Frustrating spins 1/2 on a supertetrahedron

All 10 sites have spin s = 1/2. H = Σ J Sᵢ·Sⱼ over 24 bonds:
J = 1 on 1–5, 1–6, 1–7, 2–5, 2–8, 2–9, 3–6, 3–8, 3–10, 4–7, 4–9, 4–10
J = x on 5–6, 5–7, 5–8, 5–9, 6–7, 6–8, 6–10, 7–9, 7–10, 8–9, 8–10, 9–10
As x rises from 0, bound the first point x* at which the ground state's total spin changes.

Bounds are rounded outwards (lower ones down, upper ones up), and the intercepts and slopes of the states' lines are rounded up. Percentages come from the printed bounds.

Write H = A + xB. For x ≤ 0, Lieb–Mattis applies to the sublattices {1,2,3,4} and {5…10}, of spins 4×1/2 = 2 and 6×1/2 = 3, so S = 1. Let E be the lowest energy with S = 1, and F that of the other 5 sectors. Certified diagonalization (<0.1 s) gives, at x = 0:
S | multiplets | energy ≥ | slope ⟨B⟩ ≤
0 | 42 | −3.883 | 0.517
1 | 90 | −4.726 | 2.544
2 | 75 | −3.591 | 2.492
3 | 35 | −1.733 | 2.815
4 | 9 | 0.499 | 3.001
The one sector left out has energy ≥ 2.999.

Split B into solvable pieces, with S(…) summing spins:
  0.5 S(5,6,8)² ≥ 0.5×(1/2)×(3/2) = 0.375; likewise S(5,7,9)², S(6,7,10)² and S(8,9,10)²
Subtract the squares' s(s+1) terms, 6×0.75 = 4.5. So B ≥ 4×0.375 − 4.5 = −3. By Weyl, F ≥ −3.883 − 3x while E's state at x = 0 gives E ≤ −4.725 + 2.544x, so x* ≥ 0.842/5.544 ≥ 0.151.

E and F are concave, so they lie above their chords and below their states' lines ⟨A⟩ + x⟨B⟩. The spin holds while one of E's lines is under F's chords, and has changed once one of F's lines is under E's chords. A coarse scan first finds the spin changed at x = 0.5, so start there.
x = 0.5: E ≥ −3.573 with line −4.43 + 1.718x, and F ≥ −3.937 (S = 0) with line −3.682 − 0.506x.
  −4.725 + 2.544x minus F's chord is −0.842 at 0 and 0.484 at 0.5, so x* ≥ 0.5×0.842/1.326 ≥ 0.317.
  −3.682 − 0.506x minus E's chord is 1.044 at 0 and −0.362 at 0.5, so x* ≤ 0.5×1.044/1.406 ≤ 0.372.
x = 0.35: E ≥ −3.881 with line −4.663 + 2.238x, and F ≥ −3.867 (S = 0) with line −3.715 − 0.43x.
  [0, 0.35] is safe: at worst, at 0.35, −3.879 < −3.867.
  −4.663 + 2.238x minus F's chord is −0.0127 at 0.35 and 0.393 at 0.5, so x* ≥ 0.35 + 0.15×0.0127/0.4057 ≥ 0.3546.
  −3.715 − 0.43x minus E's chord is 0.0155 at 0.35 and −0.357 at 0.5, so x* ≤ 0.35 + 0.15×0.0155/0.3725 ≤ 0.3563.
x = 0.357: E ≥ −3.8648 with line −4.6596 + 2.2266x, and F ≥ −3.8691 (S = 0) with line −3.7144 − 0.4331x.
  −4.6596 + 2.2266x minus F's chord is −0.01329 at 0.35 and 0.0043962 at 0.357, so x* ≥ 0.35 + 0.007×0.01329/0.0176862 ≥ 0.3552.
  −3.7144 − 0.4331x minus E's chord is 0.015015 at 0.35 and −0.0042167 at 0.357, so x* ≤ 0.35 + 0.007×0.015015/0.0192317 ≤ 0.3555.

So 0.3552 ≤ x* ≤ 0.3555. The width is 0.084% of the lower end, and Weyl's bound reached 43% of that end. To first order in x, S = 0 would cross at (−3.883 + 4.726)/(2.544 − 0.517) ≈ 0.416. Classical spins start to cant near 0.333. Further diagonalization finds a ground state with S = 0 at x = 0.357, 0.5 and 1; S = 1 at x = 1.5; S = 0 at x = 2, 3, 5 and 10.